Temple's bound for He₂H₃⁶⁺ as an uneven chain

Nuclei 1–5, of charges 1, 1, 1, 2, 2, are fixed on the z axis at 0, 1.2, 2.4, 3.2 and 4.8. An electron in ℝ³, at distances r₁, …, r₅ from them, has H = −½Δ − 1/r₁ − 1/r₂ − 1/r₃ − 2/r₄ − 2/r₅ in atomic units. We enclose its ground energy E from a trial function's mean ⟨H⟩ and variance σ².

Bounds are rounded outwards (lower ones down, upper ones up), and gaps come from the printed numbers. Each basis's ⟨H⟩ and Eckart's numerator are rounded up, and ρ and Eckart's denominator down.

The point group is C∞v, and no two sites are equivalent. The distances, which the sums use unrounded, are
site | to 1 | to 2 | to 3 | to 4 | to 5 | others' charge/distance, summed | ⟨H⟩ in its 1s orbital
1 | 0 | 1.2 | 2.4 | 3.2 | 4.8 | 2.29 | −2.61
2 | 1.2 | 0 | 1.2 | 2 | 3.6 | 3.22 | −3.33
3 | 2.4 | 1.2 | 0 | 0.8 | 2.4 | 4.58 | −3.97
4 | 3.2 | 2 | 0.8 | 0 | 1.6 | 3.31 | −5.17
5 | 4.8 | 3.6 | 2.4 | 1.6 | 0 | 2.15 | −4.14

The ground state has no node, so the group leaves it unchanged, and all trial functions below are invariant too. If ρ is at most the next level of that symmetry, then ⟨(H−E)(H−ρ)⟩ ≥ 0, so E ≥ ⟨H⟩ − σ²/(ρ − ⟨H⟩) once ⟨H⟩ < ρ. Birman–Schwinger with N Sturmian shells on each of the 5 sites and a bounded tail certifies these floors under the first three such levels:
N | lowest | second | third | time
2 | −7.11 | −6.72 | −5.02 | 20 ms
4 | −5.66 | −4.80 | −3.81 | 20 ms
6 | −5.41 | −4.37 | −3.58 | 30 ms
8 | −5.35 | −4.24 | −3.52 | 50 ms
12 | −5.32 | −4.17 | −3.49 | 0.1 s
20 | −5.307 | −4.139 | −3.472 | 1.5 s
So take ρ = −4.14.

As a first trial function u, add up
4e^(−5r₃²);
4e^(−0.6r₄²) + 10e^(−5r₄²);
2e^(−5r₅²).
With T = −½Δ and V = T − H, normalized u has ⟨T⟩ = 2.078, ⟨V⟩ = 7.215, ‖Tu‖² = 15.53, 2⟨Tu,Vu⟩ = 49.73 and ⟨V²⟩ = 66.86. So ⟨H⟩ is in [−5.138, −5.137] and σ² = ‖Hu‖² − ⟨H⟩² ≈ 15.53 − 49.73 + 66.86 − 26.39, from unrounded integrals, is at most 6.28, which gives E ≥ −5.138 − 6.28/0.997 ≥ −11.5.

Now give each site Gaussians with exponents 0.12×2.5ʲ, j = 0–31 for s, 1–10 for p, 1–6 for d and 2–4 for f, and keep their combinations of that symmetry; the interval integrals take 7.7 s. Temple uses the Ritz vector, and Lehmann's bound is Temple's maximized over the basis, which grows in j or in angular momentum, whichever gives the smaller σ². The split is the percentage of σ² within 0.05 of a site, from 0.05 to 0.5, and beyond 0.5 (uncertified).
basis | size | ⟨H⟩ | σ² ≤ | split | Temple | Lehmann | its gap/(−E)
s, j≤3 | 20 | −5.135 | 5.12 | 37/54/9 | −10.29 | −9.09 | 75%
s, j≤6 | 35 | −5.290 | 3.08 | 84/15/1 | −7.97 | −7.25 | 37%
s, j≤10 | 55 | −5.295 | 0.659 | 87/9/4 | −5.87 | −5.81 | 9.7%
s, j≤15 | 80 | −5.295 | 0.146 | 43/37/20 | −5.43 | −5.42 | 2.4%
sp, j≤15 | 130 | −5.3020 | 0.0694 | 87/6/7 | −5.362 | −5.360 | 1.1%
sp, j≤20 | 155 | −5.3020 | 0.0154 | 41/27/32 | −5.316 | −5.314 | 0.23%
spd, j≤20 | 185 | −5.30248 | 0.00648 | 95/3/2 | −5.3081 | −5.3079 | 0.10%
spd, j≤25 | 210 | −5.302489 | 0.000945 | 68/17/15 | −5.30331 | −5.30323 | 0.014%
spd, j≤31 | 240 | −5.302489 | 0.000373 | 18/43/39 | −5.30281 | −5.30273 | 0.0045%
spdf, j≤31 | 255 | −5.302493 | 0.000200 | 26/42/32 | −5.30267 | −5.30264 | 0.0028%
In the last row Temple's bound is 0.000200/1.16 ≈ 0.00017 under ⟨H⟩, and beats the Sturmian floor −5.307.

Raising the top exponent from 1.1×10⁷ to 1.1×10⁹ divides σ² by 6.9 and lifts Temple's bound by 0.0048, while the unrounded ⟨H⟩ moves by less than 10⁻⁹. A missing cusp costs variance in proportion to (charge × ψ)² at the site. The best ψ has |ψ| = 0.0070 at {1}, |ψ| = 0.082 at {2}, |ψ| = 0.65 at {3}, |ψ| = 1.6 at {4} and |ψ| = 0.30 at {5}, which, counting every site, predicts shares of <1%, <1%, 4%, 93% and 3%; within 0.05 of the sites, the row spd, j≤20 has <1%, <1%, 4%, 93% and 3%.

Leaving out some of the 255 functions moves the two unrounded bounds as follows:
left out | ⟨H⟩ rises by | Lehmann falls by
j>10 | 1.9×10⁻⁵ | 0.44
exponents up to 0.3 | 8.6×10⁻⁵ | 0.00041
p | 0.0010 | 0.016
d | 0.00010 | 0.0028
f | 4.4×10⁻⁶ | 9.5×10⁻⁵
those on {1} | 2.1×10⁻⁶ | 3.7×10⁻⁵
those on {2} | 0.00021 | 0.0014
those on {3} | 0.0069 | 0.021
those on {4} | 0.11 | 0.85
those on {5} | 0.0083 | 0.0031

The second level's floor from N = 2, −6.72, is under E itself and can't serve as ρ. With ρ = −4.8 from N = 4, Temple's last gap would be 0.00040 in place of 0.00017. Lehmann's method with two levels under ρ = −3.48 gives E ≥ −5.30259. Its floor for the second level of this symmetry, with the second Ritz value, puts that level in [−4.13086, −4.13069], which is [1.17163, 1.17190] above E. By Eckart's inequality, at most (⟨H⟩ − E)/(ρ − E) ≤ 9.7×10⁻⁵/1.16 ≤ 8.4×10⁻⁵ of the last Ritz vector's squared norm lies outside the true state. Altogether −5.30259 ≤ E ≤ −5.302493.